A Schur complement for the Ising model in a tilted field on two triangles that share a side

The bonds ⟨ij⟩ are 1–2, 1–3, 2–3, 2–4, 3–4. With Pauli matrices, H = Σ J ZᵢZⱼ − Σ h Xᵢ − Σ b Zᵢ. Enclose the lowest eigenvalue E₀ for
  (a) J = 1 on 2–3 and −1 elsewhere; h = 2 on sites 1, 4 and 1 elsewhere; b = 1
  (b) J = −2; h = 1; b = 1
  (c) J = 1 on 2–3 and −2 elsewhere; h = 1 on sites 1, 4 and 3 elsewhere; b = 1

Bounds, including intermediate ones, are rounded outwards (lower ones down, upper ones up). Percentages come from the rounded numbers as printed.

(a) No off-diagonal element is positive, so by Perron–Frobenius some ground state is nonnegative and has every symmetry. Up to the site permutations (1 4) and (2 3), the amplitudes (with their weights) are ψ₁ on ↑↑↑↑ (1), ψ₂ on ↓↑↑↑ (2), ψ₃ on ↑↓↑↑ (2), ψ₄ on ↓↓↑↑ (4), ψ₅ on ↓↑↑↓ (1), ψ₆ on ↑↓↓↑ (1), ψ₇ on ↓↓↓↑ (2), ψ₈ on ↓↓↑↓ (2), ψ₉ on ↓↓↓↓ (1). The weight w counts the configurations that share an amplitude. H is symmetric for the squared norm Σ wψ², and ⟨H⟩ = Σ wψ(Hψ)/Σ wψ². On the amplitudes, H acts as
  (Hψ)₁ = −7ψ₁ − 4ψ₂ − 2ψ₃
  (Hψ)₂ = −2ψ₁ − ψ₂ − 2ψ₄ − 2ψ₅
  (Hψ)₃ = −ψ₁ − 3ψ₃ − 4ψ₄ − ψ₆
  (Hψ)₄ = −ψ₂ − 2ψ₃ − ψ₄ − ψ₇ − 2ψ₈
  (Hψ)₅ = −4ψ₂ + 5ψ₅ − 2ψ₈
  (Hψ)₆ = −2ψ₃ + 5ψ₆ − 4ψ₇
  (Hψ)₇ = −2ψ₄ − 2ψ₆ + 3ψ₇ − 2ψ₉
  (Hψ)₈ = −4ψ₄ − ψ₅ + ψ₈ − ψ₉
  (Hψ)₉ = −4ψ₇ − 2ψ₈ + ψ₉

Single out ψ₁, which has the lowest diagonal entry. Call its index a, and write Hₐₖ for the coefficient of ψₖ in (Hψ)ₐ. The block Q of the other amplitudes has no positive off-diagonal element. So for any positive vector u, it exceeds the diagonal matrix of the ratios dₖ = (Qu)ₖ/uₖ by a sum of squares. Eliminating those amplitudes then proves H ≥ E, if E is below every dₖ and Σₖ HₐₖHₖₐ/(dₖ − E) ≤ Hₐₐ − E. With u = (1, …, 1) the ratios are −5, −8, −7, −1, −1, −3, −5, −5, and E = −9.81 passes:
  8/(−5 + 9.81) + 2/(−8 + 9.81) ≤ 2.7682 ≤ −7 + 9.81 = 2.81.

With u = (11, 10, 5, 4, 3, 2, 3, 2) the ratios are −29/11, −53/10, −44/5, −15/2, −13/3, −7, −23/3, −6, and E = −8.86 passes:
  8/(−29/11 + 8.86) + 2/(−53/10 + 8.86) ≤ 1.8473 ≤ −7 + 8.86 = 1.86.

For an upper bound, ψ = (28, 9, 8, 4, 3, 1, 1, 2, 1) has Hψ = (−248, −79, −69, −34, −25, −15, −9, −18, −7) and ⟨H⟩ = (−6944 − 1422 − 1104 − 544 − 75 − 15 − 18 − 72 − 7)/(784 + 162 + 128 + 64 + 9 + 1 + 2 + 8 + 1) ≤ −8.8015. Second-order perturbation theory, Hₐₐ − Σₖ HₐₖHₖₐ/(Hₖₖ − Hₐₐ), gives −7 − 4/3 − 1/2 ≈ −8.833, within the bounds.

Hence −8.86 ≤ E₀ ≤ −8.8015, a gap of 3.2% of the trial energy's depth below the best unsymmetrized configuration (at −7). Numerically (uncertified) E₀ ≈ −8.8065, so the lower bound has 91% of the slack.

(b) Now
  (Hψ)₁ = −14ψ₁ − 2ψ₂ − 2ψ₃
  (Hψ)₂ = −ψ₁ − 4ψ₂ − 2ψ₄ − ψ₅
  (Hψ)₃ = −ψ₁ − 2ψ₄ − ψ₆
  (Hψ)₄ = −ψ₂ − ψ₃ + 2ψ₄ − ψ₇ − ψ₈
  (Hψ)₅ = −2ψ₂ + 6ψ₅ − 2ψ₈
  (Hψ)₆ = −2ψ₃ + 6ψ₆ − 2ψ₇
  (Hψ)₇ = −2ψ₄ − ψ₆ − ψ₉
  (Hψ)₈ = −2ψ₄ − ψ₅ + 4ψ₈ − ψ₉
  (Hψ)₉ = −2ψ₇ − 2ψ₈ − 6ψ₉

Single out ψ₁. With u = (1, …, 1) the ratios are −7, −3, −2, 2, 2, −4, 0, −10, and E = −14.45 passes:
  2/(−7 + 14.45) + 2/(−3 + 14.45) ≤ 0.4432 ≤ −14 + 14.45 = 0.45.

With u = (4, 3, 1, 1, 1, 1, 1, 1) the ratios are −19/4, −1, −7, −4, −2, −4, 0, −10, and E = −14.36 passes:
  2/(−19/4 + 14.36) + 2/(−1 + 14.36) ≤ 0.3579 ≤ −14 + 14.36 = 0.36.

For an upper bound, ψ = (30, 3, 2, 0, 0, 0, 0, 0, 0) has Hψ = (−430, −42, −30, −5, −6, −4, 0, 0, 0) and ⟨H⟩ = (−12900 − 252 − 120)/(900 + 18 + 8) = −6636/463 ≤ −14.3326. Second-order perturbation theory gives −14 − 1/5 − 1/7 ≈ −14.343, within the bounds.

Hence −14.36 ≤ E₀ ≤ −14.3326, a gap of 8.2% of the trial energy's depth below the best unsymmetrized configuration (at −14). Numerically E₀ ≈ −14.3429, so the lower bound has 62% of the slack.

(c) Now
  (Hψ)₁ = −11ψ₁ − 2ψ₂ − 6ψ₃
  (Hψ)₂ = −ψ₁ − ψ₂ − 6ψ₄ − ψ₅
  (Hψ)₃ = −3ψ₁ − 3ψ₃ − 2ψ₄ − 3ψ₆
  (Hψ)₄ = −3ψ₂ − ψ₃ − ψ₄ − 3ψ₇ − ψ₈
  (Hψ)₅ = −2ψ₂ + 9ψ₅ − 6ψ₈
  (Hψ)₆ = −6ψ₃ + 9ψ₆ − 2ψ₇
  (Hψ)₇ = −6ψ₄ − ψ₆ + 3ψ₇ − ψ₉
  (Hψ)₈ = −2ψ₄ − 3ψ₅ + ψ₈ − 3ψ₉
  (Hψ)₉ = −2ψ₇ − 6ψ₈ − 3ψ₉

Single out ψ₁. With u = (1, …, 1) the ratios are −8, −8, −9, 1, 1, −5, −7, −11, and E = −14.23 passes:
  2/(−8 + 14.23) + 18/(−8 + 14.23) ≤ 3.2103 ≤ −11 + 14.23 = 3.23.

With u = (2, 3, 2, 1, 1, 1, 1, 1) the ratios are −15/2, −16/3, −15/2, −1, −11, −11, −9, −11, and E = −13.53 passes:
  2/(−15/2 + 13.53) + 18/(−16/3 + 13.53) ≤ 2.5277 ≤ −11 + 13.53 = 2.53.

For an upper bound, ψ = (29, 3, 10, 2, 0, 3, 1, 0, 0) has Hψ = (−385, −44, −130, −24, −6, −35, −12, −4, −2) and ⟨H⟩ = (−11165 − 264 − 2600 − 192 − 105 − 24)/(841 + 18 + 200 + 16 + 9 + 2) = −7175/543 ≤ −13.2136. Second-order perturbation theory gives −11 − 1/5 − 9/4 = −13.45, within the bounds.

Hence −13.53 ≤ E₀ ≤ −13.2136, a gap of 14% of the trial energy's depth below the best unsymmetrized configuration (at −11). Numerically E₀ ≈ −13.2268, so the lower bound has 96% of the slack.